Dicke model of 10 + 2 qubits

Qubits with Pauli matrices X, Y, Z form groups of N = 10 and 2, and Σₛ sums over group s. They couple to an untruncated mode through q = a + a† and yₛ = ΣₛXᵢ/√Nₛ. In units of a's quantum,
H = a†a + 0.125Σ₁Zᵢ + Σ₂Zᵢ + 0.3qy₁ + 0.6qy₂.
Enclose the ground energy E over all spin sectors, and ⟨q²⟩.

Bounds are rounded outwards (lower ones down, upper ones up), and product states' energies are rounded up. Gaps come from the printed numbers.

With |A|² = A†A, a†a = |a − a†|²/4 + q²/4 − 1/2, so the commuting coordinates x = (q, y₁, y₂) have the potential xᵀKx/4, with K = [1, 0.6, 1.2; 0.6, 0, 0; 1.2, 0, 0]. The qubits' splittings are Δ = 0.25, 2. If each group were an oscillator (Holstein–Primakoff), the squared frequencies would be the eigenvalues of diag(1, 0.25, 2)(K + diag(0, 0.25, 2)), so z³ − 5.0625z² + 1.3425z + 0.29 = 0 and z ≈ −0.140, 0.434, 4.77. A negative root means that ⟨X⟩ = 0 is unstable at large N, so there is no estimate. A product state with ⟨X⟩ = 0.92, 0.796, and each mode in its best Gaussian state, gives E ≤ −4.0974. Ritz's method on 1023 permutation-symmetric states about ⟨X⟩ = 0 gives E ≤ −4.1447, a gain of C ≈ 0.0473.

From below, subtract |A|²/4 for one operator A on each mode and each qubit, as if the ground state were a Gaussian in x.
For a: A = (a − a†) + 0.91q + 0.74y₁ + 0.56y₂. Its commutator leaves (0.91 − 1)/2 = −0.045.
For a qubit of group 1: A = −icY + 0.8(X − y₁/√10) + (0.11q + 0.16y₁ − 0.05y₂)/√10. Its own X has the weight 0.8 + (0.16 − 0.8)/10 = 0.736, so c = 0.25/0.736 ≈ 0.33967 makes the commutator supply 0.125Z. In the sum over the group, Σ(X − y/√N)² = N − y² and its cross terms cancel, so the group costs 10(c² + 0.8²)/4 ≤ 1.8885.
For a qubit of group 2: A = −icY + 1.84(X − y₂/√2) + (0.39q − 0.23y₁ + 1.74y₂)/√2. Its own X has the weight 1.84 + (1.74 − 1.84)/2 = 1.79, so c = 2/1.79 ≈ 1.11732, and the cost is 2(c² + 1.84²)/4 ≤ 2.3171.
Let W's rows be the linear forms in x that end each A. What is left of K is
K + diag(0, 0.8², 1.84²) − WᵀW = [0.0077, −0.0013, 0.0173; −0.0013, 0.0139, −0.0062; 0.0173, −0.0062, 0.0419].
That is positive semidefinite, with the nonzero pivots 0.0077, 0.014, 0.0022, so E ≥ −0.045 − 1.8885 − 2.3171 = −4.2506.

With more digits, and with parts of W left out:
restriction | lower bound | gap/C | time
no x in the mode's A (adiabatic) | −4.598 | 9.6 | 20 ms
W diagonal | −5.360 | 26 | 20 ms
no q in the qubits' A | −4.324 | 3.8 | 20 ms
no y in the mode's A | −4.572 | 9.0 | 20 ms
no restriction | −4.2190 | 1.6 | 20 ms

Re-optimized squares give H + 0.05q² ≥ −3.8131 and H − 0.05q² ≥ −4.893. Subtracting E ≤ −4.1447 and dividing shows 6.632 ≤ ⟨q²⟩ ≤ 14.966 in the ground state, where a's vacuum has 1.

With one thing changed, and C taken afresh in each row:
change | product state's ⟨X⟩ | its energy | oscillator estimate | E | gap/C
mode–qubit couplings × 0.25 | 0, 0 | −3.250000 | −3.262426 | [−3.262391, −3.262375] | 0.0013
× 0.5 | 0, 0 | −3.25000 | −3.30686 | [−3.30586, −3.30543] | 0.0078
× 0.75 | 0.627, 0.411 | −3.297 | unstable | [−3.448, −3.429] | 0.14
× 1.5 | 0.986, 0.958 | −7.659 | unstable | [−7.735, −7.670] | 5.9
× 2 | 0.996, 0.987 | −13.1407 | unstable | [−13.1912, −13.1447] | 12
each N × 4 | 0.92, 0.796 | −16.389 | unstable | [−16.508, −16.433] | 1.7
each N × 20 | 0.92, 0.796 | −81.949 | unstable | [−82.066, −81.991] | 1.8